Delsarte–Yudin bounds for 44 axes on ℝP⁵ with the Riesz repulsion 1/r²

N = 44 undirected axes in ℝ⁶ act as classical particles. Two at an angle θ have the distance r = sin θ. The energy E sums 1/r² over all 946 pairs, and E₀ is its minimum.

Bounds are rounded outwards (lower ones down, upper ones up) after allowing for numerical error, which can move even a round value. Gaps come from the printed bounds.

With t = cos²θ, a pair has f(t) = 1/(1 − t). The zonal polynomials of ℝP⁵ are P₁ = (6t − 1)/5, P₂ = (80t² − 48t + 3)/35, P₃ = (112t³ − 120t² + 30t − 1)/21, P₄ = (2304t⁴ − 3584t³ + 1680t² − 240t + 5)/165, … By the addition theorem, each structure factor S_k = 1 + (1/22) Σ_pairs P_k(t) is a sum of squares. For h = Σ c_k P_k,
E = 968 c₀ − 22 h(1) + Σ_pairs (f − h) + 22 Σ_(k≥1) c_k S_k,
so E₀ ≥ 968 c₀ − 22 h(1) if h ≤ f and c₁, c₂, … ≥ 0.

Where should h touch f? The uniform moments are ⟨t^j⟩ = 1/6, 1/16, 1/32, … If S₁ to S_m vanished, a particle's 43 partners would have Σ t^j = 44⟨t^j⟩ − 1 = 19/3, 7/4, 3/8, … up to j = m. Rule m, the Gauss or Radau quadrature for these sums, puts w partners at each root t of a polynomial. As f's derivatives are nonnegative, its Hermite interpolant there is an h ≤ f. Each has c_k ≥ 0, and proves E₀ ≥ 22 Σ w f. The last column is the rule's own 1 + Σ w P_(m+1)(t), which no real configuration can make negative. All entries are calculated from the unrounded t and w.
m | polynomial | t (w) | f(t) | lower bound | S_(m+1)
1 | 129t − 19 | 0.147 (43) | 1.173 | 1109.3 | −1.9
2 | t(76t − 21) | 0 (20.08), 0.276 (22.92) | 1.000, 1.382 | 1138.53 | 0.58
At m = 3, 460t² − 66t − 9 has a root outside (0, 1). Rule 2 has S₄ = 2.3, S₅ = −0.055, S₆ = 1.4, S₇ = 1.1, S₈ = 0.93.

For an explicit h of degree 2, round the nodes to 0, 0.3, 0.3 (doubled where h is tangent). Calculated unrounded and shown to 5 decimals, f's divided differences are
order 0: 1, 1.42857, 1.42857
order 1: 1.42857, 2.04082
order 2: 2.04082
h = 1 + 1.42857t + 2.04082t(t − 0.3)
= 1 + 0.81633t + 2.04082t²
= 1.26361 + 1.70068 P₁ + 0.89286 P₂.
Here f − h = t(t − 0.3)² f⁽³⁾(ξ)/6 ≥ 0, h(1) = 3.857 and E₀ ≥ 1138.3.

Rule 2 violates S₅ ≥ 0. Linear programs go further, with h ≤ f proved in interval arithmetic.
degree | k > 2 held at S_k ≈ 0 | nearest shells t (w) with w ≥ 0.01, uncertified | lower bound | next S_k ≤ −0.002 (k ≤ 14) | seconds
5 | 5 | 0.002 (20.33), 0.278 (22.67) | 1138.64 | – | 0.05

The best of 1000 numerical descents has, numerically, 7 kinds of site, with t from 0 to 0.361. Its verified energy gives 1138.64 ≤ E₀ ≤ 1140.33. Random positions average 1261.3, so the correlation energy (the amount that the upper bound saves) is 121.0. Relative to the correlation energy, the gap is 26% at degree 1, 1.5% at 2 and 1.4% at 5.

Of the remaining gap of 1.69, Σ (f − h) supplies 50.6% (all shares are uncertified, and from unrounded values). Here the trial's pairs are assigned to the relaxed optimum's nearest shell in t:
r | partners, relaxed | partners, trial | share of gap
0.850 | 22.7 | 21.14 | 39.7%
0.999 | 20.3 | 21.86 | 10.9%
The S_k supply 49.4%. Forbidding P_k at degree 5 adds the last column to the relative gap. A 0 means zero within the solvers' tolerance.
k | c_k | relaxed S_k | trial S_k | share of gap | loss
1 | 1.66 | 0 | 0.00046 | 1.0% | 145%
2 | 0.823 | 0 | 0.012 | 12.5% | 24%
3 | 0 | 0.59 | 0.72 | 0% | 0
4 | 0 | 2.2 | 1.9 | 0% | 0
5 | 0.0937 | 0 | 0.29 | 35.9% | 0.093%

No slack term can exceed the gap, so a ground state has every r ≥ 0.47 (by interval bounds on the last f − h; the trial's least is 0.799) and S₁ ≤ 1.69/(22c₁) ≤ 0.047.